A correlation in the Ising ferromagnet in a field on the triangle-centred kagome lattice with two types of bond

The infinite triangle-centred kagome lattice has sites A to E in each cell (x,y). With a bare letter meaning cell 0, the bonds of type 1 are the translates of B–C, B–C(−1,0), B–E, B–E(0,−1), C–E and C–E(1,−1); those of type 2 are the translates of A–B, A–C(−1,0), A–E(0,−1), B–D, C–D and D–E. Each site has a spin + or −, and δᵢⱼ is 1 for equal spins and 0 otherwise, while uᵢ is 1 for + and 0 for −. The Boltzmann weight has a factor (3/2)^δᵢⱼ for each bond of type 1, (5/3)^δᵢⱼ for each bond of type 2 and (5/3)^uᵢ for each site. Up to a shift of the energy's zero, that is H = −ΣJσᵢσⱼ − hΣσᵢ with βJ₁ = 0.203, βJ₂ = 0.255 and βh = 0.255. Bound ⟨δᵢⱼ⟩ on sites B and D, averaged over the lattice's symmetries, in any periodic Gibbs state.

Bounds are rounded outwards (lower ones down, upper ones up), and the gaps between them come from the printed numbers.

Averaging over lattice symmetries keeps a state Gibbs. In a Gibbs state any finite set of free sites has Boltzmann probabilities given its boundary (the Dobrushin–Lanford–Ruelle equations), but the boundary's distribution is unknown. So any quantity's average lies between its least and greatest conditional mean, and terms that average to zero by symmetry may be added to it first. The tables give these conditional means, with one boundary state for each distinct row of means, and in each ⟨X⟩ is the wanted average.

Let site 0 = A be free, with the boundary 1 = B, 2 = C(−1,0), 3 = E(0,−1). Take X = (δ₀₁ + δ₀₂ + δ₀₃)/3.
boundary | odds +:− | X
+++ | 625:81 | 625/706
++− | 25:9 | 59/102
+−− | 1:1 | 1/2
−−− | 9:25 | 25/34
X is least at +−−, so ⟨X⟩ ≥ 1/2. X is greatest at +++, so ⟨X⟩ ≤ 625/706.

Let sites 0 = A and 1 = B be free, with the boundary 2 = C(−1,0), 3 = E(0,−1), 4 = C, 5 = E, 6 = D. Take X = δ₀₁, Y = u₁, V = (u₂ + u₃ + u₄ + u₅)/4 and W = (δ₀₂ + δ₀₃ + δ₁₆ + δ₄₆ + δ₅₆)/5. By symmetry ⟨Y⟩ = ⟨V⟩ and ⟨X⟩ = ⟨W⟩.
boundary | odds ++:+−:−+:−− | X | Y | V | W | X + (7/3)(Y − V) + (7/13)(X − W) | X + (1/12)(Y − V) + (1/10)(X − W)
+++++ | 9375:400:1215:144 | 501/586 | 0.95114 | 1 | 0.94140 | 0.6944 | 0.842
++++− | 16875:2000:2187:720 | 0.808 | 0.875 | 1 | 0.372 | 0.751 | 0.841
+++−+ | 3125:300:405:108 | 0.8210 | 0.8964 | 3/4 | 0.7272 | 1.213 | 0.8426
+++−− | 1875:500:243:180 | 0.7345 | 0.7570 | 3/4 | 0.5881 | 0.830 | 0.750
++−−+ | 3125:675:405:243 | 421/556 | 0.7936 | 1/2 | 0.5004 | 1.581 | 0.807
++−−− | 625:375:81:135 | 5/8 | 353/608 | 1/2 | 0.813 | 0.712 | 0.613
+−+++ | 125:12:45:12 | 137/194 | 85/97 | 3/4 | 376/485 | 0.964 | 0.710
+−++− | 75:20:27:20 | 95/142 | 51/71 | 3/4 | 91/355 | 0.817 | 0.708
+−+−+ | 125:27:45:27 | 19/28 | 85/112 | 1/2 | 309/560 | 1.351 | 0.713
+−+−− | 25:15:9:15 | 5/8 | 17/32 | 1/2 | 79/160 | 0.769 | 0.641
+−−−+ | 500:243:180:243 | 0.637 | 340/583 | 1/4 | 0.317 | 1.587 | 0.697
+−−−− | 100:135:36:135 | 235/406 | 68/203 | 1/4 | 0.733 | 0.69407 | 0.570
−−+++ | 125:27:125:75 | 25/44 | 125/176 | 1/2 | 677/880 | 0.950 | 0.566
−−++− | 15:9:15:25 | 5/8 | 15/32 | 1/2 | 57/160 | 0.697 | 0.649
−−+−+ | 500:243:500:675 | 0.6126 | 500/959 | 1/4 | 0.5493 | 1.280 | 0.642
−−+−− | 20:27:20:75 | 95/142 | 20/71 | 1/4 | 217/355 | 0.774 | 0.677
−−−−+ | 2000:2187:2000:6075 | 0.659 | 0.326 | 0 | 0.329 | 1.597 | 0.719
−−−−− | 80:243:80:675 | 0.7004 | 80/539 | 0 | 0.8505 | 0.966 | 0.698
X + (7/3)(Y − V) + (7/13)(X − W) is least at +−−−−, so ⟨X⟩ ≥ 0.6940. X + (1/12)(Y − V) + (1/10)(X − W) is greatest at +++−+, so ⟨X⟩ ≤ 0.8426.

Let sites 0 = A, 1 = B and 2 = D be free, with the boundary 3 = C(−1,0), 4 = E(0,−1), 5 = C, 6 = E. Take X = (δ₀₁ + δ₁₂)/2, Y = u₁, V = (u₃ + u₄ + u₅ + u₆)/4 and W = (δ₀₃ + δ₀₄ + δ₂₅ + δ₂₆)/4. By symmetry ⟨Y⟩ = ⟨V⟩ and ⟨X⟩ = ⟨W⟩.
boundary | X | Y | V | W | X + (8/7)(Y − V) − (5/11)(X − W) | X + (8/13)(Y − V) + (1/128)(X − W)
++++ | 0.8491 | 0.9418 | 1 | 0.8765 | 0.7950 | 0.813
+++− | 0.7481 | 353/413 | 3/4 | 0.6817 | 0.838 | 0.8131
++−− | 207/329 | 0.6706 | 1/2 | 465/658 | 0.859 | 0.734
+−+− | 35/53 | 289/424 | 1/2 | 1/2 | 0.79503 | 0.773
+−−− | 21/34 | 20/47 | 1/4 | 0.5676 | 0.7955 | 0.726
−−−− | 0.687 | 0.204 | 0 | 0.687 | 0.920 | 0.813
X + (8/7)(Y − V) − (5/11)(X − W) is least at ++++, so ⟨X⟩ ≥ 0.7950. X + (8/13)(Y − V) + (1/128)(X − W) is greatest at +++−, so ⟨X⟩ ≤ 0.8131.

Using every such identity gives a linear program for the boundary states' probabilities. Each row below adds one set of free sites, which replaces any that it contains. Gaps are relative to |⟨δᵢⱼ⟩ − 1/2|, the distance from random states, which is 0.308 at the last row's midpoint.
region added | unknowns | ⟨δᵢⱼ⟩ ≥ | ⟨δᵢⱼ⟩ ≤ | gap | time
each single site | 28 | 0.791 | 0.814 | 7.5% | 0.01 s
A, B | 20 | 0.795 | 0.814 | 6.2% | <0.01 s
C(−1,0), B | 164 | 0.8054 | 0.8093 | 1.3% | 0.04 s
A, B, D | 151 | 0.8054 | 0.8093 | 1.3% | 0.03 s
C(−1,0), A, B | 79 | 0.8054 | 0.8093 | 1.3% | 0.02 s
C(−1,0), D(−1,0), A, B | 64 | 0.8056 | 0.8090 | 1.1% | 0.03 s
A, B, C, D, A(1,0) | 20 | 0.8056 | 0.8090 | 1.1% | 0.01 s
A, B, C, D, E, A(0,1) | 72 | 0.8063 | 0.8087 | 0.78% | 0.05 s
A, B, C, D, E, A(1,0), A(0,1) | 16 | 0.8063 | 0.8087 | 0.78% | 0.02 s
A, B, C, D, E, A(1,0), A(0,1), B(0,1) | 256 | 0.80783 | 0.80830 | 0.15% | 1 s

In row 9, the range is [0.6573, 0.8282] from one region and its own symmetries alone, [0.8059, 0.8089] with identities between single sites and [0.8063, 0.8087] with those between pairs. With the weight (3/2)^(δᵢⱼ) changed to w^(δᵢⱼ), row 9 gives [0.7240, 0.7269] at w = 8/7, [0.7523, 0.7549] at w = 5/4, [0.8562, 0.8614] at w = 2 and [0.8754, 0.8812] at w = 3.